Heisenberg chain of seven spins with a mode that reaches two spins

With Pauli matrices X, Y, Z, and no cut-off on the quanta, whose energy is the unit,
H = h + a†a + gV(a + a†), g = 0.5,
h = X₁X₂ + Y₁Y₂ + Z₁Z₂ + X₂X₃ + Y₂Y₃ + Z₂Z₃ + X₃X₄ + Y₃Y₄ + Z₃Z₄ + X₄X₅ + Y₄Y₅ + Z₄Z₅ + X₅X₆ + Y₅Y₆ + Z₅Z₆ + X₆X₇ + Y₆Y₇ + Z₆Z₇,
V = Z₂ + Z₃.
Enclose the lowest energy E.

Bounds are rounded outwards (lower ones down, upper ones up). Gaps come from the printed numbers.

h has the lowest level −11.345. With |A|² = A†A, dropping |a + gV|² leaves h − 0.25V² ≥ −11.649, where
V² = 2 + 2Z₂Z₃.
The bound ignores the commutators
C = [h, V] = −2i(X₁Y₂ − Y₁X₂ − X₃Y₄ + Y₃X₄),
D = [V, C] = −4(X₁X₂ + Y₁Y₂ + X₃X₄ + Y₃Y₄),
C†C = 16 − 8(Z₁Z₂ + Z₃Z₄) − 8(X₁Y₂X₃Y₄ − X₁Y₂Y₃X₄ − Y₁X₂X₃Y₄ + Y₁X₂Y₃X₄).

Eigenstates have ⟨[H, Va]⟩ = ⟨(C − V)a − gV²⟩ = 0. Adding cg times this and its adjoint turns the square into |a + g(1 − c)V − gcC|², and leaves h − g²[(1 + c²)V² − c(1 − c)D + c²C†C]. Its lowest level, a lower bound on E for any c, is at least −11.524 at c = 0.05, −11.458 at 0.1, −11.451 at 0.15, −11.506 at 0.2 and −11.625 at 0.25 (near the best of eleven values tried, 40 ms in all). For c = 0.15 the operator is
h − 0.255625V² + 0.031875D − 0.005625C†C = −0.60125 + 0.8725(X₁X₂ + Y₁Y₂ + X₃X₄ + Y₃Y₄) + 1.045(Z₁Z₂ + Z₃Z₄) + X₂X₃ + Y₂Y₃ + X₄X₅ + Y₄Y₅ + Z₄Z₅ + X₅X₆ + Y₅Y₆ + Z₅Z₆ + X₆X₇ + Y₆Y₇ + Z₆Z₇ + 0.48875Z₂Z₃ + 0.045(X₁Y₂X₃Y₄ − X₁Y₂Y₃X₄ − Y₁X₂X₃Y₄ + Y₁X₂Y₃X₄).

The adiabatic bound works with the coordinate q = (a + a†)/2 instead. The zero-point energy of an oscillator of frequency κ gives a†a ≥ (1 − κ²)q² − (1 − κ)/2, and what is left can be minimized at each q. The lowest level of h + qV is concave in q, so it lies above its chords, and its slope is at most 2 in size. At q = 0, ±0.2, …, ±1.2 it is at least −11.345, −11.399, −11.468, −11.554, −11.659, −11.783, −11.927. With κ = 0.65 the worst piece is −11.33 − 0.345q + 0.5775q² − 0.175, at q ≈ 0.299, so E ≥ −11.557. A finer and wider grid gives −11.525 at κ = 0.75, and a coherent state at q = 0.15 gives E ≤ −11.360.

Ritz gives −11.3985 with 1 quantum, −11.40469 with 2 and −11.4054808 with 4. From below, E ≥ x if every 128×128 pivot Fₙ = h + n − x − (n + 1)g²VFₙ₊₁⁻¹V is positive, where a completed square shows Fₙ ≥ n/2 for large n. With that and Ritz at 16 quanta, E is in [−11.4054878, −11.4054877] (0.3 s). Relative to the shift from h's level (≈ 0.0605) the gaps are 402% (square), 75% (commutator) and 198% (adiabatic).

uncertified means | h | V² | D | C†C
lowest level at c = 0 | −11.31 | 1.36 | 12.46 | 31.85
at c = 0.15 | −11.33 | 1.21 | 11.79 | 32.62
Ritz state, with ⟨a†a⟩ ≈ 0.032 | −11.30 | 1.18 | 11.55 | 32.94

As g varies, with the lower bounds on the left:
g | square | commutator (c) | adiabatic (κ) | E | coherent state
0.125 | −11.362 | −11.352 (0.15) | −11.378 (0.96) | [−11.349, −11.348] | −11.345
0.25 | −11.415 | −11.370 (0.15) | −11.416 (0.92) | [−11.359, −11.358] | −11.348
0.375 | −11.507 | −11.402 (0.15) | −11.464 (0.85) | [−11.377, −11.376] | −11.353
0.5 | −11.649 | −11.451 (0.15) | −11.525 (0.75) | [−11.406, −11.405] | −11.360
0.75 | −12.140 | −11.629 (0.15) | −11.700 (0.5) | [−11.521, −11.520] | −11.397
1 | −13.054 | −12.208 (0.1) | −12.320 (0.1) | [−11.995, −11.994] | −11.842